Building Bazley's bound for ¹Σ⁺, ³Σ⁺ and ³Π in BeLiH⁶⁺ (line with spacings R and 3R/2, R = 1 bohr)

Two electrons move in the continuum around fixed nuclei: Li, Be and H lie on a line in that order, with spacings R and 3R/2, where R = 1. In atomic units Ĥ = h₁ + h₂ + 1/r₁₂, with h = −∇²/2 − 3/r_Li − 4/r_Be − 1/r_H. Energies omit the nuclear repulsion, 12/1 + 4/1.5 + 3/2.5 ≈ 15.867. The point group is C∞v, of whose rotations about the z axis only multiples of 45° are used to sort the states. In each of the sectors ¹Σ⁺ (totally symmetric), ³Σ⁺ and ³Π (transforming like x), the levels are E₀ ≤ E₁ ≤ …, with each multiplet counted once. Which configurations carry the lower bound on E₀?

Bounds are rounded outwards (lower ones down, upper ones up). Gaps and percentages come from the printed numbers.

The states of h below −2.54 are counted by the eigenvalues above 1 of its Birman–Schwinger kernel. Expanding that in 1518 Sturmians, with a bound on the rest, shows that eigenvalue number 15 is at most 0.958, so there are only 14: 6×σ + 3×π + δ. Gaussian orbitals |i⟩ approximate those, and 3×σ + 2×π more, marked °, allow for correlation. Bounds on their residuals prove h ≥ Σ eᵢ|i⟩⟨i| − 2.54(1 − P), where P projects on all 21. These are the main ones used below, with their radius about the centre of charge, their mean inverse distance from each kind of centre (which shows where they sit) and their e:

orbital | √⟨r²⟩ | ⟨1/r_Li⟩ | ⟨1/r_Be⟩ | ⟨1/r_H⟩ | e
1σ | 0.476 | 1.16 | 3.82 | 0.64 | −11.797
2σ | 0.903 | 3.02 | 1.37 | 0.44 | −8.491
1π | 1.06 | 0.98 | 1.19 | 0.53 | −5.062
3σ | 1.39 | 0.62 | 1.13 | 1.09 | −4.678
4σ | 1.3 | 1.06 | 1.02 | 0.59 | −3.904
5σ | 1.8 | 0.98 | 0.75 | 0.48 | −3.467
2π | 1.6 | 0.83 | 0.80 | 0.55 | −3.341
6σ | 2.2 | 0.60 | 0.74 | 0.98 | −2.691
3π | 2.2 | 0.54 | 0.65 | 0.45 | −2.659
7σ° | 1.2 | 1.94 | 2.71 | 0.52 | −1.809
8σ° | 1.5 | 1.69 | 1.33 | 0.49 | −1.200
9σ° | 1.4 | 1.45 | 1.96 | 0.64 | −0.830
5π° | 1.5 | 0.85 | 1.77 | 0.53 | −0.660

Without repulsion a configuration has its bare energy, the sum of its e. A state with an electron outside P is only known to lie above −11.797 − 2.54 = −14.337, a ceiling on every bound from these orbitals. Bazley's projection restores part of the repulsion: by Cauchy–Schwarz, 1/r₁₂ is at least the operator that is (Q r₁₂ Q)⁻¹ on a set Q of configurations and 0 elsewhere, so that replacement lowers every level. A bound is set either by an eigenvalue of the matrix inside Q or by something left outside. Q starts from the lowest configuration. Each later step adds the lowest one outside if that holds the bound down, and otherwise the one that gains most at that step. The first few give a certificate: with their bare energies D on a diagonal and a rounded matrix M ≥ Q r₁₂ Q, completing squares in D + M⁻¹ − x leaves as many negative ones as there are eigenvalues below x. That is done with the exact M⁻¹ and shown rounded, without terms under 0.0005, and rounding M and x can leave it a little below the table's row for the same configurations. The conclusions use each table's last row, and not these short certificates.

¹Σ⁺ has 9·10/2 (σ⊗σ) + 5·6/2 (π⊗π) + 1·2/2 (δ⊗δ) = 61 configurations. From above, 256 correlated Gaussians give −21.4222, which leaves 2.1718 to recover from bare (1σ)².

added to Q | its bare energy | bound set by | E₀ ≥ | recovered
(1σ)² | −11.797 − 11.797 = −23.594 | Q's matrix | −21.884 | 78.7%
1σ 2σ | −11.797 − 8.491 = −20.288 | Q's matrix | −21.839 | 80.8%
1σ 3σ | −11.797 − 4.678 = −16.475 | Q's matrix | −21.803 | 82.5%
1σ 7σ° | −11.797 − 1.809 = −13.606 | Q's matrix | −21.773 | 83.8%
1σ 4σ | −11.797 − 3.904 = −15.701 | Q's matrix | −21.753 | 84.8%
1σ 9σ° | −11.797 − 0.830 = −12.627 | Q's matrix | −21.737 | 85.5%
1σ 6σ | −11.797 − 2.691 = −14.488 | Q's matrix | −21.711 | 86.7%
all 61 |  | Q's matrix | −21.603 | 91.7%

For the first three, with x = −21.808:

rows of M | rows of M⁻¹, to four decimals | diagonal of D + M⁻¹ − x
0.586  −0.155  −0.135 | 1.8250  0.2926  0.1785 | 0.0390
−0.155  0.932  0.057 | 0.2926  1.1228  −0.0190 | 2.6428
−0.135  0.057  1.287 | 0.1785  −0.0190  0.7966 | 6.1296

The quadratic form is about 6.130(v₃ + 0.029v₁ − 0.003v₂)² + 2.643(v₂ + 0.111v₁)² + 0.0013v₁². Outside Q nothing is below (2σ)² at −16.982, so E₀ ≥ −21.808, against the table's −21.803.

³Σ⁺ has 9·8/2 (σ⊗σ) + 5·4/2 (π⊗π) = 46 configurations. From above, 256 correlated Gaussians give −19.2766, which leaves 1.0114 to recover from bare 1σ 2σ.

added to Q | its bare energy | bound set by | E₀ ≥ | recovered
1σ 2σ | −11.797 − 8.491 = −20.288 | Q's matrix | −19.374 | 90.4%
1σ 5σ | −11.797 − 3.467 = −15.264 | Q's matrix | −19.361 | 91.7%
1σ 8σ° | −11.797 − 1.200 = −12.997 | Q's matrix | −19.345 | 93.2%
2σ 3σ | −8.491 − 4.678 = −13.169 | Q's matrix | −19.335 | 94.2%
2σ 9σ° | −8.491 − 0.830 = −9.321 | Q's matrix | −19.327 | 95.0%
2σ 6σ | −8.491 − 2.691 = −11.182 | Q's matrix | −19.319 | 95.8%
2σ 8σ° | −8.491 − 1.200 = −9.691 | Q's matrix | −19.316 | 96.1%
all 46 |  | Q's matrix | −19.294 | 98.3%

For the first three, with x = −19.346:

rows of M | rows of M⁻¹, to four decimals | diagonal of D + M⁻¹ − x
1.095  −0.181  −0.124 | 0.9480  0.1252  0.1244 | 0.0060
−0.181  1.831  −0.463 | 0.1252  0.6121  0.2118 | 4.6941
−0.124  −0.463  1.411 | 0.1244  0.2118  0.7892 | 7.1382

The quadratic form is about 7.138(v₃ + 0.017v₁ + 0.030v₂)² + 4.688(v₂ + 0.026v₁)² + 0.0007v₁². Outside Q nothing is below 1σ 3σ at −16.475, so E₀ ≥ −19.346, against the table's −19.345.

³Π has 9·5 (σ⊗π) + 5·1 (π⊗δ) = 50 configurations. From above, 256 correlated Gaussians give −15.8551, which leaves 1.0039 to recover from bare 1σ 1π.

added to Q | its bare energy | bound set by | E₀ ≥ | recovered
1σ 1π | −11.797 − 5.062 = −16.859 | Q's matrix | −15.974 | 88.2%
1σ 3π | −11.797 − 2.659 = −14.456 | Q's matrix | −15.950 | 90.5%
1σ 5π° | −11.797 − 0.660 = −12.457 | Q's matrix | −15.927 | 92.8%
1π 3σ | −5.062 − 4.678 = −9.740 | Q's matrix | −15.921 | 93.4%
2σ 2π | −8.491 − 3.341 = −11.832 | Q's matrix | −15.917 | 93.8%
1σ 2π | −11.797 − 3.341 = −15.138 | Q's matrix | −15.915 | 94.0%
1π 4σ | −5.062 − 3.904 = −8.966 | Q's matrix | −15.912 | 94.3%
all 50 |  | Q's matrix | −15.882 | 97.3%

For the first three, with x = −15.929:

rows of M | rows of M⁻¹, to four decimals | diagonal of D + M⁻¹ − x
1.131  −0.289  −0.143 | 0.9523  0.1760  0.1829 | 0.0223
−0.289  2.130  −0.545 | 0.1760  0.5600  0.2603 | 2.0330
−0.143  −0.545  1.269 | 0.1829  0.2603  0.9204 | 4.3924

The quadratic form is about 4.392(v₃ + 0.042v₁ + 0.059v₂)² + 2.018(v₂ + 0.082v₁)² + 0.0011v₁². Outside Q nothing is below 1σ 2π at −15.138, so E₀ ≥ −15.929, against the table's −15.927.

Taking out of the full Q every configuration with an orbital of one symmetry lowers the bounds by:

orbitals | ¹Σ⁺ | ³Σ⁺ | ³Π
σ | 1.991 (to bare (1σ)²) | 0.994 (to bare 1σ 2σ) | 0.977 (to bare 1σ 1π)
π | 0.045 | 0.005 | 0.977 (to bare 1σ 1π)
δ | under 0.001 | unused | 0.003

The full bounds took 15 s. In the vector that attains each (uncertified), the slack comes from the projected repulsion and from replacing h by e. Those two parts reach from the unrounded bound up to that vector's own true energy, and so need not add up to the gap to the Gaussians' upper bound. That gap is also given relative to the ionization energy (the ion's ground energy, from a separate trial function, less this level's upper bound: −11.794 + 21.422 = 9.628 for ¹Σ⁺, −11.794 + 19.276 = 7.482 for ³Σ⁺, −11.794 + 15.855 = 4.061 for ³Π).

sector | leading weights | true − projected repulsion | ⟨h₁ + h₂⟩ − bare | gap
¹Σ⁺ | (1σ)² 0.974, 1σ 2σ 0.019, 1σ 3σ 0.0023 | 2.0669 − 1.8769 = 0.1900 | 0.0126 | 0.1808 (1.9%)
³Σ⁺ | 1σ 2σ 0.998, 1σ 5σ 0.00083, 2σ 3σ 0.00030 | 0.9934 − 0.9811 = 0.0123 | 0.0058 | 0.0174 (0.23%)
³Π | 1σ 1π 0.987, 1σ 3π 0.0080, 1σ 2π 0.0019 | 0.9653 − 0.9418 = 0.0235 | 0.0080 | 0.0269 (0.66%)